Raising a lower bound a few operators at a time: 4 electrons in 4 orbitals of digermane with its Ge2–H6, Ge2–H7 and Ge2–H8 bonds stretched to 3.50 Å

Digermane (Ge₂H₆, SMILES [GeH3][GeH3], with its heavy atoms numbered from the left), with its Ge2–H6, Ge2–H7 and Ge2–H8 bonds stretched from 1.50 to 3.50 Å. We keep 4 electrons in 4 localized RHF/def2-SVP orbitals, and freeze the other 66. Filled in the mean field: 1 = σ(H6–Ge2–H7), 2 = σ(H7–Ge2–H8). Empty: 3 = s(H6) + s(H7) + s(H8), 4 = σ*(Ge2–H6).

Let a_p and b_p remove an up and a down electron from orbital p, and E_pq = a_p†a_q + b_p†b_q. Then H = Σ h_pq E_pq + ½ Σ (pq|rs) (E_pq E_rs − δ_qr E_ps) is defined by these rounded integrals, with h_pq = h_qp and (pq|rs) = (qp|rs) = (rs|pq). Any others are set to zero. That can drop small repulsion integrals, apart from their mean field, which we add to h. With that and the rounding, this H is only a model of the active space. Energies are in millihartree.
h11 = −834, h22 = −833, h33 = −824, h44 = −732, h12 = −4, h13 = −6, h14 = 14, h23 = 6, h24 = 6, h34 = 2
(11|11) = 271, (11|22) = 162, (11|33) = 235, (11|44) = 215, (22|22) = 271, (22|33) = 236, (22|44) = 181, (33|33) = 269, (33|44) = 194, (44|44) = 307
(12|12) = 47, (13|13) = 116, (14|14) = 55, (23|23) = 116, (24|24) = 17, (34|34) = 43
(11|12) = 2, (11|13) = 58, (11|14) = −42, (11|23) = 52, (11|34) = −41, (22|12) = 2, (22|13) = −52, (22|14) = 3, (22|23) = −58, (22|24) = −12, (22|34) = 38, (33|14) = −37, (33|23) = −2, (33|24) = −10, (44|12) = 9, (44|13) = 23, (44|14) = 41, (44|23) = 8, (44|24) = 11, (44|34) = −14
(12|13) = 51, (12|14) = −6, (12|23) = −51, (12|24) = −20, (12|34) = −21, (13|14) = −34, (13|24) = −18, (13|34) = −64, (14|23) = −17, (14|24) = 10, (14|34) = 21, (23|24) = 32, (23|34) = −17, (24|34) = 5

E₀ is the lowest energy of this finite-basis H for 4 electrons with total spin 0. ⟨H⟩ is linear in the moments γ_pq = ⟨E_pq⟩ and Γ(pq|rs) = ⟨E_pq E_rs⟩ − δ_qr γ_ps, the spin-free one- and two-electron reduced density matrices (RDMs). As H is real, we can take the state to be real, with γ_pq = γ_qp and Γ(pq|rs) = Γ(rs|pq) = Γ(qp|sr). Minimizing ⟨H⟩ over all values of the moments that meet a chosen set of necessary conditions is a semidefinite program, and gives a lower bound (the variational 2-RDM method, or bootstrap).

Our operators are the excitations E_pq, the triplet excitations M_pq = √6 b_p†a_q, the singlet pairs S_pq = b_q a_p + b_p a_q, the triplet pairs T_pq = √6 a_q a_p, the hole pairs S† and T†, and c_p = √2 a_p and c†. The square roots only clear fractions. Averaging a state over all directions of its spin leaves γ and Γ unchanged, so we always do so, for trial states too. Then γ and Γ determine the averages of our operators' products. Normal ordering gives
⟨E_pq†E_rs⟩ = δ_pr γ_qs + Γ(qp|rs)
⟨S_pq†S_rs⟩ = Γ(pr|qs) + Γ(ps|qr)
⟨T_pq†T_rs⟩ = Γ(pr|qs) − Γ(ps|qr)
For holes, add 2δ_pq w_rs + 2δ_rs w_pq − δ_ps w_rq − δ_rq w_ps to each Γ(pq|rs), where w = δ − γ.

The N-representability conditions that we impose are:
- Sum rules, two for the number of electrons and one for the total spin: Σ γ_pp = 4, Σ_r Γ(pq|rr) = 3γ_pq and Σ_r Γ(pr|rq) = 0.
- Box bounds: 0 ≤ γ_pp ≤ 2, 0 ≤ Γ(pp|qq) ≤ 4, and any other γ is within ±1 and Γ within ±2.
- ⟨A†A⟩ ≥ 0 for each single operator A above.
- The square O†O has ⟨O†O⟩ ≥ 0 for every real combination O of the operators in a chosen basis, so that their moment matrix ⟨A†B⟩ is positive semidefinite. It has a block for each type of operator, and the constant 1 counts as type E. Complete blocks give the P (S, T), Q (S†, T†) and G (E, M) conditions.

This H is small enough to diagonalize, so we do that first. To make a trial state, we take the main kets of the exact lowest state, and optimize and round their amplitudes. This trial state, which we don't normalize, gives an upper bound. In its kets, pq creates the singlet pair a_p†b_q† + a_q†b_p†, and pp creates a_p†b_p†.
ψ = 50|11 22⟩ − 33|11 33⟩ − 16|22 44⟩ − 15|11 34⟩ + 14|14 22⟩ + 14|22 34⟩ + 14|33 44⟩ − 13|14 33⟩ + 11|13 22⟩ − 10|12 34⟩ − 8|22 33⟩ − 7|13 44⟩ − 5|12 33⟩ + 4|11 23⟩ + 4|12 44⟩
Its energy is U ≈ −2404.262, and its correlation energy, counted from its first ket, is 166. The orbitals hold 1.48, 1.26, 0.78 and 0.48 electrons. By the gap we mean U minus the lower bound, and by a gain or loss a rise or fall of the lower bound. We also solve with complete blocks beforehand, and use that bound and E₀ to judge our progress and decide when to stop.

We start with the operators that come nearest to annihilating ψ, those whose ⟨A†A⟩ in ψ is under 0.5 times its average over all states with this number and spin:
Block E: E13, E24, E44
Block M: M13, M14, M22, M24, M34
Block S: S23, S24, S44
Block S†: S11†, S12†, S23†
Block T: T14, T23, T34
Block T†: T12†, T14†, T23†
Block c: c4
The bound is then −6288.

At each step we look for single operators or small groups that would rule out the current minimizer, and shortlist them, mainly by cheap estimates that use ψ. We try each candidate by solving again, and keep the one that raises the bound most per operator. Those that we show or work through are picked afterwards: the winner, and a sample that favours large gains and violations. Choices are made before rounding, and ties or very near ties are broken arbitrarily. Gains, losses and computed bounds follow from the rounded gaps, so a very small gain or loss shows as zero. Moments, matrix entries, weights and other diagnostics are each rounded from unrounded values, so they can disagree in the last digits, or show as zero when small. Numbers are computed in floating point unless they are called proved. Proved bounds are rounded outwards, and the windows between them come from the printed numbers, as do percentages. By the minimizer we mean the optimal moments, taken near their analytic centre if they aren't unique.

In tables, O combines the new operators, and perhaps some already in the basis, so that its square has a negative average at the minimizer.

Steps 1 to 9, showing only what we keep:
step | gap | add | O | ⟨O†O⟩ | in ψ | gain
1 | 3884 | M33 | M33 − 0.9 M34 + 0.7 M14 | −22 | 1.5 | 539
2 | 3345 | M23 | M23 + 0.7 M13 + 0.7 M22 | −17 | 1.7 | 622
3 | 2723 | M11 | M11 + 0.9 M34 | −8.4 | 0.70 | 458
4 | 2265 | M41 | M41 − 0.8 M34 − 0.7 M24 | −16 | 3.4 | 435
5 | 1830 | M12 | M12 + 0.7 M23 + 0.7 M41 | −15 | 2.1 | 424
6 | 1406 | M42 | M42 − 0.9 M24 | −10 | 3.2 | 288
7 | 1118 | S22†, S33† | S22† + 0.9 S11† + 0.9 S33† | −19 | 0.3 | 544
8 | 574 | M43 | M43 − 0.9 M34 | −9.0 | 1.9 | 125
9 | 449 | S13†, S14†, S34† | S13† − 0.7 S14† − 0.4 S34† | −1.3 | 0.47 | 291

The dual solution is a certificate: it writes ⟨H⟩ as the bound plus nonnegative terms, such as weighted squares. A term's slack is its value in ψ, so the slacks add up to the gap and show where the bound, or ψ, falls short. In a tight certificate, an operator's square can therefore have a large weight only if the operator nearly annihilates ψ. A certificate's split into squares isn't unique, so squares that we quote in different places can come from different splits. If a square averages to −v at the minimizer, forcing it up to zero should raise the bound by about kv²/2, where k is its stiffness. A new operator often gains more than that, since it allows other squares too. One extra solve gives the stiffness of every square: 1/k = gᵀ(∇²Φ)⁻¹g, where g is the gradient of that average with respect to the independent moments, and Φ = −μ Σ log det is the interior-point solver's barrier, summed over the blocks and scalar inequalities, at the central path's point with μ = gap/200.

Step 10. The gap is 157.8. We try 27 candidates, and show 9.
Slack in each block or other part of the certificate, leaving out any that rounds to zero: single operators 7, M 128, S 2, S† 21.
Terms with most slack, taking at most one from each block: the square of M23 − 0.85 M24 − 0.63 M43 + 0.5 M34 + … with weight 16 has 46; the square of S33† + 0.88 S22† − 0.79 S14† + 0.76 S11† + … with weight 35 has 11.
The off-diagonal moments that lower the minimizer's energy most, relative to ψ, are Γ(13|13) = −0.78 (−0.12 in ψ; coefficient 116 in ⟨H⟩, counting every term with this moment), Γ(11|13) = −0.50 (0.11 in ψ; coefficient 116 in ⟨H⟩), Γ(13|43) = 0.33 (−0.03 in ψ; coefficient −128 in ⟨H⟩) and Γ(12|24) = 0.77 (−0.22 in ψ; coefficient −40 in ⟨H⟩).
add | lowest eigenvector of the enlarged matrix | eigenvalue −v | eigenvector's square in ψ | k | kv²/2 | gain
E11, E22 | 0.6 E11 − 0.6 E22 + 0.5 E13 + 0.3 E44 + … | −0.54 | 0.46 | 54 | 7.9 | 7.1
M31 | 0.6 M31 + 0.4 M24 − 0.4 M11 + 0.4 M33 + … | −1.3 | 1.7 | 10 | 8.5 | 6.9
S11 | 0.5 S11 + 0.5 S44 + 0.5 S23 + 0.5 S24 | −0.41 | 0.37 | 82 | 6.9 | 7.0
S11, S13, S33 | 0.6 S11 + 0.5 S13 + 0.4 S44 + 0.4 S33 + … | −1.4 | 0.79 | 42 | 41 | 33.9
S11, S33 | 0.7 S11 + 0.5 S44 + 0.5 S33 + 0.2 S24 + … | −1.0 | 0.74 | 43 | 22 | 20.3
S11, S33, S34 | 0.6 S11 + 0.5 S44 + 0.5 S33 − 0.2 S34 + … | −1.1 | 0.55 | 52 | 31 | 30.3
S24† | 0.6 S24† + 0.5 S23† − 0.4 S12† − 0.3 S22† + … | −0.75 | 0.10 | 140 | 39 | 44.1
S44† | 0.6 S44† + 0.5 S11† + 0.4 S14† + 0.3 S33† + … | −1.3 | 0.33 | 87 | 74 | 37.9
T24† | 0.9 T24† − 0.3 T12† + 0.2 T23† + … | −0.54 | 1.1 | 14 | 2.0 | 2.4
We keep S24†, which puts a singlet pair into σ(H7–Ge2–H8) and σ*(Ge2–H6). The new certificate has S24† in the square of S23† − 0.69 S12† − 0.5 S13† + 0.4 S24† + …, with weight 76, and its cross terms with S24† supply 60 of the coefficient 64 of Γ(23|42) in ⟨H⟩.

Step 11. The gap is 113.7. We try 23 candidates, and show 8.
Slack by part: M 93, S† 20, T† 1.
Off the diagonal, the energy is lowered most by Γ(11|13) = −0.40 (0.11 in ψ; coefficient 116 in ⟨H⟩), Γ(12|23) = 0.33 (−0.21 in ψ; coefficient −102 in ⟨H⟩) and Γ(13|43) = 0.38 (−0.03 in ψ; coefficient −128 in ⟨H⟩).
The minimizer has Γ(11|24) = 0.72 (−0.02 in ψ; coefficient 0 in ⟨H⟩) and Γ(11|13) = −0.40 (0.11 in ψ; coefficient 116 in ⟨H⟩). For A = E13, B = E24 and C = E11,
⟨A†A⟩ = γ33 + Γ(13|31) = 0.622
⟨A†B⟩ = Γ(13|42) = 0.146, ⟨B†B⟩ = γ44 + Γ(24|42) = 0.82
⟨A†C⟩ = γ13 + Γ(11|13) = −0.730, ⟨B†C⟩ = Γ(11|24) = 0.719, ⟨C†C⟩ = γ11 + Γ(11|11) = 1.74
So O = A − 0.8B + 0.7C has ⟨O†O⟩ = −0.061, against 2.3 in ψ.
Adding E11 would give the enlarged matrix the lowest eigenvalue −0.044, whose eigenvector's square has stiffness 28, which suggests a gain of less than 0.1. It gains 0.0.
Other candidates:
add | eigenvector | −v | in ψ | k | kv²/2 | gain
E11, E22, E34 | 0.5 E34 − 0.5 E11 + 0.5 E22 − 0.4 E13 + … | −1.1 | 0.36 | 26 | 16 | 13.5
E31, E34 | 0.6 E31 − 0.5 E34 + 0.5 E13 + 0.3 E44 + … | −0.62 | 0.41 | 53 | 10 | 11.4
M21 | 0.7 M21 + 0.5 M23 − 0.4 M24 + 0.3 M41 + … | −1.6 | 1.1 | 13 | 17 | 12.7
M31 | 0.5 M31 − 0.4 M34 + 0.4 M33 + 0.4 M43 + … | −0.95 | 1.6 | 23 | 10 | 10.8
S11, S13, S34 | 0.7 S13 + 0.5 S11 − 0.4 S34 + 0.4 S44 + … | −1.0 | 0.43 | 120 | 60 | 33.5
S44† | 0.6 S44† + 0.5 S11† + 0.4 S22† + 0.3 S14† + … | −0.82 | 0.42 | 81 | 27 | 17.0
T12 | 0.8 T14 − 0.4 T12 + 0.4 T34 + 0.1 T23 | −0.71 | 0.69 | 7.0 | 1.8 | 2.4
We keep S44†, which puts a singlet pair into σ*(Ge2–H6). To see why S11† and S44† go together, note that S11†|22 44⟩ = S44†|11 22⟩. These kets have amplitudes −16 and 50 in ψ, so they cancel in S11† + 0.32 S44†. Its square averages to 0.31 in ψ, against 0.56 for S11† alone. The new certificate has S44† in the square of S11† + 0.68 S44† + 0.65 S33† + 0.44 S22† + …, with weight 20, and its cross terms with S44† supply all of the coefficient 55 of Γ(14|14) in ⟨H⟩.

Step 12. The gap is 96.7. We try 22 candidates, and show 10.
The minimizer has Γ(22|34) = −0.74 (−0.11 in ψ; coefficient 76 in ⟨H⟩) and γ44 = 0.85 (0.48 in ψ). For A = T23† and B = T24†,
⟨A†A⟩ = 6 − 3γ22 − 3γ33 + Γ(22|33) − Γ(23|32) = 0.43
⟨A†B⟩ = −3γ34 + Γ(22|34) − Γ(23|42) = −0.90, ⟨B†B⟩ = 6 − 3γ22 − 3γ44 + Γ(22|44) − Γ(24|42) = 0.34
So O = A + B has ⟨O†O⟩ = −1.0, against 1.1 in ψ.
Adding T24† would give eigenvalue −0.53 and stiffness 13, so we expect 1.8. It gains 2.4.
Other candidates:
add | eigenvector | −v | in ψ | k | kv²/2 | gain
E11, E22, E34 | 0.6 E34 − 0.5 E11 + 0.5 E22 − 0.4 E13 + … | −1.0 | 0.33 | 36 | 18 | 14.4
E31 | 0.6 E13 + 0.5 E31 + 0.4 E44 − 0.3 E24 | −0.30 | 0.41 | 40 | 1.8 | 2.0
M21 | 0.7 M21 + 0.5 M23 − 0.4 M24 + 0.2 M41 + … | −1.5 | 1.0 | 19 | 21 | 21.3
M31 | 0.6 M34 − 0.5 M43 − 0.4 M31 − 0.4 M33 + … | −0.80 | 1.3 | 23 | 7.4 | 9.3
S11, S13 | 0.8 S13 + 0.4 S44 + 0.3 S11 − 0.2 S24 + … | −0.43 | 0.52 | 150 | 14 | 13.1
S13, S34 | 0.8 S13 − 0.5 S34 + 0.3 S44 + 0.2 S23 + … | −0.40 | 0.32 | 340 | 27 | 15.2
T12 | 0.8 T14 + 0.5 T34 − 0.3 T12 − 0.07 T23 | −0.33 | 0.31 | 9.4 | 0.5 | 1.2
T13† | 0.8 T14† − 0.6 T13† − 0.04 T23† + … | −0.52 | 0.40 | 16 | 2.2 | 2.7
T34† | 0.8 T23† + 0.5 T12† − 0.3 T34† − 0.07 T14† | −0.33 | 0.31 | 9.4 | 0.5 | 1.2
We keep M21, which moves an electron from σ(H6–Ge2–H7) to σ(H7–Ge2–H8) and flips its spin.

Step 13. The gap is 75.4. We try 20 candidates, and show 6.
Terms with most slack: the square of M14 + M23 + 0.87 M33 + 0.74 M21 + … with weight 8.1 has 28; the square of S11† + 0.89 S33† + 0.75 S22† − 0.58 S14† + … with weight 32 has 10.
Off the diagonal, the energy is lowered most by Γ(13|43) = 0.34 (−0.03 in ψ; coefficient −128 in ⟨H⟩), Γ(13|13) = −0.46 (−0.12 in ψ; coefficient 116 in ⟨H⟩), Γ(22|34) = −0.49 (−0.11 in ψ; coefficient 76 in ⟨H⟩) and Γ(11|13) = −0.11 (0.11 in ψ; coefficient 116 in ⟨H⟩).
The minimizer has Γ(13|44) = −0.44 (−0.06 in ψ; coefficient 46 in ⟨H⟩), Γ(13|13) = −0.46 (−0.12 in ψ; coefficient 116 in ⟨H⟩), γ11 = 1.29, γ33 = 0.64, γ44 = 0.72, Γ(13|31) = −0.17 and Γ(44|44) = 0.18. For O = E13 + 0.7 E44 + 0.6 E31,
⟨O†O⟩ = [γ33 + Γ(13|31)] + 0.49[γ44 + Γ(44|44)] + 0.36[γ11 + Γ(13|31)] + 2.24Γ(13|44) + 1.2Γ(13|13) = 0.47 + 0.44 + 0.40 − 0.99 − 0.55 = −0.23, against 0.75 in ψ.
Adding E31 would give eigenvalue −0.17 and stiffness 30, so we expect 0.4. It gains 0.3.
Other candidates:
add | eigenvector | −v | in ψ | k | kv²/2 | gain
M32 | 0.6 M34 + 0.4 M23 − 0.4 M14 − 0.2 M32 + … | −0.10 | 0.72 | 58 | 0.3 | 0.7
S11, S13, S14, S33 | 0.5 S13 + 0.4 S44 + 0.4 S33 − 0.4 S14 + … | −0.63 | 0.20 | 150 | 30 | 22.0
S11, S13, S34 | 0.7 S13 + 0.5 S44 − 0.3 S34 + 0.2 S11 + … | −0.42 | 0.23 | 170 | 15 | 14.4
T13 | 0.7 T13 − 0.6 T14 + 0.4 T23 + 0.05 T34 | −0.70 | 0.59 | 14 | 3.4 | 2.6
T24† | 0.7 T24† + 0.6 T23† − 0.4 T14† − 0.05 T12† | −0.70 | 0.59 | 14 | 3.4 | 2.6
We keep S11, S13, S14 and S33. Note that S44|22 44⟩ = S11|11 22⟩. These kets have amplitudes −16 and 50 in ψ, so they cancel in S44 + 0.32 S11. Its square averages to 0.12 in ψ, against 0.36 for S44 alone. The new certificate has S11 in the square of S44 − 0.99 S14 + 0.96 S13 + 0.9 S33 + 0.74 S11 + …, with weight 12, and its cross terms with S11 supply 32 of the coefficient 116 of Γ(13|13) in ⟨H⟩.

Step 14. The gap is 53.4. We try 18 candidates, and show 8.
(a) The minimizer has Γ(34|44) = 0.03 (−0.12 in ψ; coefficient −28 in ⟨H⟩) and Γ(11|33) = 0.67 (1.05 in ψ). For A = S13, B = S34, C = S44 and D = S11,
⟨A†A⟩ = Γ(11|33) + Γ(13|31) = 0.38
⟨A†B⟩ = Γ(13|34) + Γ(14|33) = 0.45, ⟨B†B⟩ = Γ(33|44) + Γ(34|43) = 0.60
⟨A†C⟩ = 2Γ(14|34) = −0.17, ⟨B†C⟩ = 2Γ(34|44) = 0.06, ⟨C†C⟩ = 2Γ(44|44) = 0.35
⟨A†D⟩ = 2Γ(11|13) = 0.00, ⟨B†D⟩ = 2Γ(13|14) = 0.56, ⟨C†D⟩ = 2Γ(14|14) = −0.65, ⟨D†D⟩ = 2Γ(11|11) = 2.33
So O = A − B + 0.9C + 0.5D has ⟨O†O⟩ = −0.61, against 0.51 in ψ.
Adding S34 would give eigenvalue −0.38 and stiffness 230, so we expect 17. It gains 16.5.
(b) The minimizer has Γ(12|34) = 0.58 (0.20 in ψ; coefficient −42 in ⟨H⟩) and Γ(14|32) = −0.37 (−0.08 in ψ; coefficient −34 in ⟨H⟩). For A = T24, B = T13 and C = T14,
⟨A†A⟩ = Γ(22|44) − Γ(24|42) = 0.58
⟨A†B⟩ = Γ(12|34) − Γ(14|32) = 0.95, ⟨B†B⟩ = Γ(11|33) − Γ(13|31) = 0.95
⟨A†C⟩ = Γ(12|44) − Γ(14|42) = −0.25, ⟨B†C⟩ = Γ(11|34) − Γ(13|41) = 0.37, ⟨C†C⟩ = Γ(11|44) − Γ(14|41) = 0.19
So O = A − 0.9B + 0.9C has ⟨O†O⟩ = −1.3, against 1.0 in ψ.
Adding T13 and T24 would give eigenvalue −0.66 and stiffness 7.4, so we expect 1.6. They gain 1.0, and separately they gain 0.1 and 0.6.
Gains from other candidates: E31 → 0.0; M31 → 1.4; S22 → 15.9; T24 → 0.6; T13† → 0.6; T13† and T24† → 1.0.
We keep S34. The new certificate has S34 in the square of S23 − 0.96 S34 − 0.94 S14 + 0.7 S11 + …, with weight 15, and its cross terms with S34 supply −40 of the coefficient −68 of Γ(13|14) in ⟨H⟩.

Step 15. The gap is 36.9. We try 22 candidates, and show 9.
Slack by part: M 27.9, S 2.4, S† 6.4, T 0.1, T† 0.1.
Terms with most slack: the square of M43 − 0.91 M11 − 0.81 M33 − 0.49 M41 + … with weight 6.1 has 17; the square of S13† + 0.76 S12† − 0.61 S23† − 0.59 S22† + … with weight 43 has 4.1.
(a) The minimizer has Γ(22|34) = −0.49 (−0.11 in ψ; coefficient 76 in ⟨H⟩) and Γ(22|33) = 0.16 (0.31 in ψ). For A = S23, B = S24, C = S22 and D = S33,
⟨A†A⟩ = Γ(22|33) + Γ(23|32) = 0.10
⟨A†B⟩ = Γ(22|34) + Γ(23|42) = −0.16, ⟨B†B⟩ = Γ(22|44) + Γ(24|42) = 0.33
⟨A†C⟩ = 2Γ(22|23) = 0.38, ⟨B†C⟩ = 2Γ(22|24) = 0.21, ⟨C†C⟩ = 2Γ(22|22) = 2.24
⟨A†D⟩ = 2Γ(23|33) = −0.02, ⟨B†D⟩ = 2Γ(23|43) = 0.08, ⟨C†D⟩ = 2Γ(23|23) = −1.38, ⟨D†D⟩ = 2Γ(33|33) = 1.19
So O = A + 0.6B − 0.5C − 0.5D has ⟨O†O⟩ = −0.34, against 0.18 in ψ.
Adding S22 would give eigenvalue −0.40 and stiffness 52, so we expect 4.2. It gains 5.9.
(b) The minimizer has Γ(14|23) = −0.55 (0.16 in ψ; coefficient −34 in ⟨H⟩) and Γ(13|24) = 0.83 (0.21 in ψ; coefficient −36 in ⟨H⟩). For A = T14, B = T34 and C = T12,
⟨A†A⟩ = Γ(11|44) − Γ(14|41) = 0.30
⟨A†B⟩ = Γ(13|44) − Γ(14|43) = −0.54, ⟨B†B⟩ = Γ(33|44) − Γ(34|43) = 1.03
⟨A†C⟩ = Γ(11|24) − Γ(12|41) = 0.40, ⟨B†C⟩ = Γ(13|24) − Γ(14|23) = 1.38, ⟨C†C⟩ = Γ(11|22) − Γ(12|21) = 2.93
So O = A + 0.9B − 0.5C has ⟨O†O⟩ = −0.75, against 0.80 in ψ.
Adding T12 would give eigenvalue −0.55 and stiffness 3.9, so we expect 0.6. It gains 0.9.
Gains from other candidates: E14, E22 and E34 → 2.0; E14, E23 and E32 → 0.9; E14 and E32 → 0.2; E23 and E32 → 0.3; T24 → 1.3; T13† → 1.3; T13†, T24† and T34† → 3.9.
We keep S22, which takes a singlet pair from σ(H7–Ge2–H8). Note that S33|11 33⟩ = S22|11 22⟩. These kets have amplitudes −33 and 50 in ψ, so they cancel in S33 + 0.66 S22. Its square averages to 0.28 in ψ, against 1.1 for S33 alone. The new certificate has S22 in the square of S33 + 0.74 S22 + 0.6 S44 + 0.54 S11 + …, with weight 14, and its cross terms with S22 supply 41 of the coefficient 116 of Γ(23|23) in ⟨H⟩.

Step 16. The gap is 31.0. We try 19 candidates, and show 10.
(a) The minimizer has Γ(22|34) = −0.62 (−0.11 in ψ; coefficient 76 in ⟨H⟩), Γ(34|43) = −0.42 (0.06 in ψ; coefficient 43 in ⟨H⟩), γ11 = 1.35, γ22 = 1.16, γ44 = 0.66, Γ(11|11) = 0.98, Γ(11|22) = 1.98, Γ(11|34) = 0.50 and Γ(22|22) = 0.89. For O = E34 + 0.8 E22 − 0.7 E11,
⟨O†O⟩ = [γ44 + Γ(34|43)] + 0.64[γ22 + Γ(22|22)] + 0.49[γ11 + Γ(11|11)] + 1.6Γ(22|34) − 1.4Γ(11|34) − 1.12Γ(11|22) = 0.24 + 1.31 + 1.14 − 0.99 − 0.70 − 2.22 = −1.22, against 0.79 in ψ.
Adding E11, E22 and E34 would give eigenvalue −0.82 and stiffness 13, so we expect 4.4. They gain 5.9, and separately they gain 0.0, 0.0 and 0.1.
(b) The minimizer has Γ(23|42) = 0.42 (0.05 in ψ; coefficient 64 in ⟨H⟩), Γ(22|33) = 0.18, Γ(22|44) = 0.42, Γ(23|32) = 0.00 and Γ(24|42) = 0.03. For O = T23 + 0.9 T24,
⟨O†O⟩ = [Γ(22|33) − Γ(23|32)] + 0.81[Γ(22|44) − Γ(24|42)] + 1.8[Γ(22|34) − Γ(23|42)] = 0.18 + 0.32 − 1.87 = −1.37, against 0.75 in ψ.
Adding T24 would give eigenvalue −1.0 and stiffness 7.1, so we expect 3.6. It gains 5.0.
(c) The minimizer has γ34 = −0.05 (0.07 in ψ; coefficient 4 in ⟨H⟩) and Γ(13|41) = −0.40 (−0.05 in ψ; coefficient −68 in ⟨H⟩). For A = T14† and B = T13†,
⟨A†A⟩ = 6 − 3γ11 − 3γ44 + Γ(11|44) − Γ(14|41) = 0.18
⟨A†B⟩ = −3γ34 + Γ(11|34) − Γ(13|41) = 1.03, ⟨B†B⟩ = 6 − 3γ11 − 3γ33 + Γ(11|33) − Γ(13|31) = 0.39
So O = A − 0.9B has ⟨O†O⟩ = −1.4, against 0.75 in ψ.
Adding T13† would give eigenvalue −1.0 and stiffness 7.1, so we expect 3.6. It gains 5.0.
Gains from other candidates: E12 and E43 → 0.7; E21 and E34 → 0.6; E22 and E34 → 1.2; E34 → 0.1; S12 → 3.6; T13 → 1.7; T34† → 0.1.
We keep T24, which takes a triplet pair from σ(H7–Ge2–H8) and σ*(Ge2–H6).

Step 17. The gap is 26.04. We try 14 candidates, and show 9.
Slack by part: M 10.5, S 6.0, S† 5.3, T 4.0, T† 0.2.
Terms with most slack: the square of M33 + 0.93 M14 + 0.8 M11 + 0.46 M23 + … with weight 4.4 has 6; the square of S33 + 0.77 S22 − 0.77 S14 + 0.52 S11 + … with weight 16 has 4.3; the square of T24 + 0.99 T23 + 0.23 T34 − 0.06 T14 with weight 4.8 has 3.8.
add | eigenvector | −v | in ψ | k | kv²/2 | gain
E31 | 0.8 E24 − 0.6 E31 − 0.1 E44 − 0.03 E13 | −0.19 | 0.34 | 4.8 | 0.09 | 0.09
E42 | 0.8 E13 − 0.6 E42 + 0.2 E24 + 0.1 E44 | −0.17 | 0.37 | 5.3 | 0.08 | 0.08
M31 | 0.4 M14 + 0.4 M43 − 0.4 M41 − 0.1 M31 + … | −0.025 | 0.75 | 43 | 0.01 | 0.03
M32 | 0.7 M14 + 0.4 M32 + 0.3 M13 + 0.3 M43 + … | −0.30 | 0.52 | 12 | 0.54 | 0.91
S12 | 0.5 S13 − 0.4 S34 + 0.4 S12 − 0.3 S23 + … | −0.18 | 0.037 | 200 | 3.2 | 3.87
T12 | 0.6 T23 − 0.4 T34 + 0.4 T12 − 0.4 T14 + … | −0.42 | 0.11 | 6.4 | 0.56 | 1.38
T13 | 0.7 T24 − 0.6 T13 + 0.3 T23 + 0.3 T14 + … | −0.77 | 0.39 | 9.0 | 2.7 | 3.15
T13†, T24†, T34† | 0.7 T13† − 0.5 T24† − 0.4 T14† − 0.3 T34† + … | −1.0 | 0.18 | 11 | 5.5 | 6.21
T34† | 0.5 T12† + 0.5 T23† − 0.5 T14† − 0.4 T34† | −0.34 | 0.17 | 4.5 | 0.26 | 0.64
We keep S12, which takes a singlet pair from σ(H6–Ge2–H7) and σ(H7–Ge2–H8).

Step 18. The gap is 22.17. We try 14 candidates, and show 7.
add | eigenvector | −v | in ψ | k | kv²/2 | gain
E14, E23, E32 | 0.7 E14 + 0.5 E32 + 0.5 E23 + 0.2 E44 + … | −0.73 | 0.38 | 7.3 | 1.9 | 1.45
E14, E23, E41 | 0.7 E23 + 0.5 E14 + 0.5 E41 + 0.2 E44 + … | −0.55 | 0.62 | 9.1 | 1.4 | 1.12
E14, E32 | 0.7 E14 + 0.6 E32 + 0.3 E44 + 0.2 E13 + … | −0.27 | 0.81 | 6.0 | 0.22 | 0.20
M32 | 0.7 M14 + 0.4 M32 + 0.3 M13 + 0.2 M43 + … | −0.22 | 0.62 | 13 | 0.31 | 0.53
T12 | 0.7 T34 − 0.6 T12 − 0.4 T23 + 0.3 T14 + … | −1.0 | 0.53 | 2.2 | 1.1 | 1.85
T13 | 0.7 T24 − 0.6 T13 + 0.3 T14 + 0.2 T34 + … | −1.1 | 0.44 | 8.0 | 4.8 | 4.28
T13†, T24† | 0.7 T13† − 0.6 T24† − 0.3 T23† − 0.2 T12† + … | −1.1 | 0.44 | 8.0 | 4.8 | 4.28
We keep T13. The new certificate has T13 in the square of T14 + 0.75 T24 − 0.73 T13 + 0.46 T34 + …, with weight 3.1.

With 24 operators added, the bound is −2422.15 and the gap is 17.89. We stop here to keep the program small.

To judge what completing one block would gain, we can add up kv²/2 over the negative eigenvectors that it would have at the last minimizer:
block | lowest eigenvalue | Σ kv²/2 | gain
E | −1.2 | 5.9 | 11.25
M | −0.63 | 0.70 | 1.04
T | −1.3 | 1.0 | 2.52
T† | −1.3 | 1.0 | 2.52
Completing every block, which gives all of P, Q and G, would leave a gap of 6.57. Adding the T1 and T2 conditions as well, ⟨O†O + OO†⟩ ≥ 0 for every cubic O, would leave 1.957.

To see which of the first 17 choices still matter, we take each out of the final basis in turn:
operators | gain when added | loss if removed now
M33 | 539 | 1.45
M23 | 622 | 0.17
M11 | 458 | 1.14
M41 | 435 | 0.70
M12 | 424 | 0.71
M42 | 288 | 1.05
S22†, S33† | 544 | 83.9
M43 | 125 | 0.23
S13†, S14†, S34† | 291 | 99.7
S24† | 44.1 | 10.37
S44† | 17.0 | 2.02
M21 | 21.3 | 0.13
S11, S13, S14, S33 | 22.0 | 54.6
S34 | 16.5 | 14.0
S22 | 5.9 | 15.0
T24 | 5.0 | 6.33
S12 | 3.87 | 5.00

The sum-of-squares certificate for the conditions that we chose, rounded to rational numbers and verified in exact arithmetic, proves E₀ ≥ −2422.16. These are some of its main squares:
weight | operator | slack
92 | S23† − 0.47 S12† + 0.26 S24† − 0.25 S22† + … | 0.8
74 | S13† + 0.5 S12† − 0.35 S34† + 0.31 S11† + … | 1.1
45 | S14 − 0.46 S33 − 0.43 S13 + 0.37 S34 + … | 0.2
36 | S13 − 0.77 S34 − 0.4 S22 + 0.34 S12 + … | 2.0
22 | S44 + 0.66 S33 + 0.49 S11 + 0.36 S22 + … | 1.5
17 | S11† + 0.98 S22† + 0.91 S33† − 0.55 S14† + … | 0.8
Note that S12†|12 34⟩ = −2 S34†|11 22⟩. These kets have amplitudes −10 and 50 in ψ, so they cancel in S12† − 0.4 S34†. Its square averages to 0.17 in ψ, against 0.27 for S12† alone.

With the trial state, we have proved −2422.16 ≤ E₀ ≤ −2404.26, a window of 17.90, or 11% of ψ's correlation energy. Our earlier diagonalization gave E₀ ≈ −2406.22, so the lower bound is off by 15.94 and the upper by 1.96.